A band-filling lower bound for the Hubbard model on the kagome lattice at n = 1

Spin-½ electrons move on an infinite two-dimensional lattice with sites A, B and C in each cell. Each cell's bonds, with the far end's cell offset in brackets, are A–B, A–C, B–C, B–A(1,0), C–A(0,1), B–C(1,−1). Each site has four bonds.

  H = −Σ_bonds t T_ij + Σ_sites U d_i,

with T_ij = Σ_σ (c†_iσ c_jσ + h.c.), n_i = n_i↑ + n_i↓ and d_i = n_i↑ n_i↓. Here t = 1 and U = 5. There is n = 1 electron per site, and e is the ground-state energy per site. How well does Pauli's principle for the Hubbard operators bound e?

Bounds are rounded outwards (lower ones down, upper ones up). Gaps and percentages come from the printed numbers.

All sites are equivalent, so a ground state averaged over lattice symmetries and spin rotations has ⟨n_iσ⟩ = 1/2. Split c_σ into ξ_σ = c_σ(1 − n_−σ) and η_σ = c_σ n_−σ. Their mean anticommutators are 1/2 and 1/2, with no cross term. On a site Σ_σ η†η = 2d and ξ†η = 0, so for any μ and λ, H − μN is a quadratic form in (ξ, η). Each level ε of the hopping matrix gives it the block [[ε − μ, ε − λ], [ε − λ, ε − μ + 2.5]]. Since 0 ≤ A†A ≤ {A, A†} for any sum A of these operators, the matching block of occupations lies between 0 and diag(1/2, 1/2). Its least energy f is the sum of the negative eigenvalues of that diagonal matrix times the form's block. They solve E² − τE + D = 0, with τ the product's trace and D its determinant. With both spins,
  e ≥ μ + 2 avg f(ε),
where avg is the mean over the levels.

At wave vector k the levels solve ε³ − (6 + 2 cos k₁ + 2 cos k₂ + 2 cos(k₁ − k₂))ε + 4 + 4 cos k₁ + 4 cos k₂ + 4 cos(k₁ − k₂) = 0. Let w sum the products of t over the walks of j steps from A to each site. By j:
    1: 1 on B(−1,0), C(0,−1), B, C. Σw² = 4.
    2: 4 on A; 1 on A(−1,0), B(−1,0), C(−1,0), B(−1,1), A(0,−1), B(0,−1), C(0,−1), B, C, A(0,1), C(1,−1), A(1,0). Σw² = 28.
    3: 7 on 4 sites; 4 on A; 2 on 10 sites; 1 on 12 sites. Σw² = 264.
    4: 28 on A; 15 on 4 sites; 12 on 4 sites; 11 on 4 sites; 6 on A(−1,1), A(1,−1); 4 on 8 sites; 3 on 4 sites; 2 on A(−1,−1), A(1,1); 1 on 16 sites. Σw² = 3004.
    5: 66 on 4 sites; 60 on A; 36 on 4 sites; 34 on 4 sites; 32 on A(−1,1), A(1,−1); 20 on 8 sites; 17 on 4 sites; 8 on A(−1,−1), A(1,1); 6 on 4 sites; 5 on 8 sites; 4 on 4 sites; 2 on 10 sites; 1 on 12 sites. Σw² = 37824.
    6: 264 on A; 196 on 4 sites; 152 on 4 sites; 139 on 4 sites; 112 on A(−1,1), A(1,−1); 79 on 8 sites; 63 on 4 sites; 44 on A(−1,−1), A(1,1); 32 on 4 sites; 29 on 8 sites; 24 on 4 sites; 12 on A(−2,2), A(2,−2); 11 on 8 sites; 7 on 8 sites; 5 on 4 sites; 3 on 4 sites; 2 on 8 sites; 1 on 16 sites. Σw² = 502784.
The moment M_j = avg ε^j is (−1)^j w at the start, and M_2j = Σw². These and longer walks give M_1 = 0, M_2 = 4, M_3 = −4, M_4 = 28, M_5 = −60, M_6 = 264, M_7 = −784 and M_8 = 3004.

A site's |t| add up to 4, so x = ε/4 lies in [−1, 1], and any polynomial p(x) ≤ f there gives a bound. It suffices that p ≤ 0, p ≤ τ and p² − τp + D ≥ 0, which exact root isolation confirms. The mean of x^j is M_j/4^j, shown rounded where it is long.
  μ = 1.3, λ = 0: τ = ε − 0.05, D = −0.025ε − 0.39, p = −1.697x² + 2x − 0.78, and 1.3 + 2(−0.78 − 1.697 × 0.25) gives e ≥ −1.1085.
  μ = 1.5, λ = 0.4: τ = ε − 0.25, D = 0.075ε − 0.415, p = 0.206x⁴ − 0.637x³ − 1.915x² + 2.492x − 0.849, and 1.5 + 2(−0.849 − 1.915 × 0.25 − 0.637 × (−0.0625) + 0.206 × 0.10938) gives e ≥ −1.0309.
  μ = 1.7, λ = 0.3: τ = ε − 0.45, D = −0.075ε − 0.3625, p = −0.851x⁶ + 0.336x⁵ + 1.895x⁴ − 0.539x³ − 2.515x² + 2.379x − 0.891, and 1.7 + 2(−0.891 − 2.515 × 0.25 − 0.539 × (−0.0625) + 1.895 × 0.10938 + 0.336 × (−15/256) − 0.851 × 33/512) gives e ≥ −1.0067.
For the last, with each entry rounded from its exact value:
ε | τ | D | roots | f | p
−4 | −4.450 | −0.063 | −4.464, 0.014 | −4.464 | −4.538
−3 | −3.450 | −0.138 | −3.489, 0.039 | −3.489 | −3.494
−2 | −2.450 | −0.213 | −2.534, 0.084 | −2.534 | −2.547
−1 | −1.450 | −0.288 | −1.627, 0.177 | −1.627 | −1.628
0 | −0.450 | −0.363 | −0.868, 0.418 | −0.868 | −0.891
1 | 0.550 | −0.438 | −0.441, 0.991 | −0.441 | −0.454
2 | 1.550 | −0.513 | −0.280, 1.830 | −0.280 | −0.282
3 | 2.550 | −0.588 | −0.213, 2.763 | −0.213 | −0.221
4 | 3.550 | −0.663 | −0.178, 3.728 | −0.178 | −0.186

Upper bounds come from trial states. Uncorrelated sites, filled at random so as to minimize just the on-site terms, have energy 0. A Hartree–Fock state in a doubled cell (local spins up to 0.38, hardly any net spin) gives e ≤ −0.5767. Separate strips holding 8/9 of the bonds, in matrix-product states of bond dimension 120, give e ≤ −0.6513. A gap is the distance from a lower bound to −0.6513, relative to the energy 0.6513 gained over the uncorrelated sites.

Higher degrees use longer walks:
highest degree allowed | μ | λ | lower bound | gap | seconds
2 | 1.3 | 0 | −1.1085 | 70% | 0.2
4 | 1.5 | 0.4 | −1.0309 | 58% | 0.1
6 | 1.7 | 0.3 | −1.0067 | 55% | 0.3
8 | 1.6 | 0.36 | −0.9872 | 52% | 0.3
12 | 1.65 | 0.36 | −0.9864 | 51% | 0.6
16 | 1.6 | 0.36 | −0.9862 | 51% | 0.7
24 | 1.65 | 0.36 | −0.9862 | 51% | 4

Bounding the two parts of H separately gives −1.7350 for the free band (at degree 24) and 0 for the on-site term, a gap of 166%. The table's last row closes 69% of that. With λ = μ, so that no multiple of ξ†η = 0 is added to H − μ Σ c†c, degree 24 gives −1.2999 in place of −0.9862.

Anderson's bound instead spreads one cell of H − μN over equivalent terms of an operator h on the sites A01 B01 C01 A02 C10 A11, numbered from 1, and takes its lowest level over all particle numbers. Sites are named by position, so B10 is site B of cell (1,0). The best weights, at μ = 3.22, round to
  h = −1.22 T_12 − 0.63 T_13 − 1.28 T_23 − 2.26(T_25 + T_26)/2 − 0.13 T_34 − 0.48 T_56 + 1.9 d_1 + 7.43 d_2 + 2.36 d_3 + 0.02 d_4 + 3.29(d_5 + d_6)/2 − 1.31 n_1 − 4.5 n_2 − 1.59 n_3 + 0.02 n_4 − 2.28(n_5 + n_6)/2.
With 0, 1, 2, … electrons the lowest levels are about 0.00, −5.91, −9.63, −11.27, −12.59, −12.697, −12.712, −12.696, −12.52, −11.64, −10.52, −8.59, −4.32. The proved minimum gives e ≥ [−12.7118 + 3.22 × 3]/3 ≥ −1.0173. A separate certificate, not shown, has less rounded coefficients, and its own minimum over all particle numbers gives −1.0168.
Below, U varies, and new upper bounds are from mean-field states.
U | separate parts | degree 24 | cluster | upper bound
1.25 | −1.7350 | −1.4686 | −1.7089 | −1.4161
2.5 | −1.7350 | −1.2698 | −1.4489 | −1.1036
5 | −1.7350 | −0.9862 | −1.0168 | −0.6513
10 | −1.7350 | −0.6570 | −0.5264 | −0.2963
20 | −1.7350 | −0.3758 | −0.2460 | −0.1495
The cluster beats the degree-24 bound at U = 10 and 20.

Result: −0.9862 ≤ e ≤ −0.6513, a gap of 51%. The lower bound comes from band filling at degree 16, by a separate certificate that is not shown. The best mean-field energy found, −0.5767, is too high by 0.0746 to 0.4095.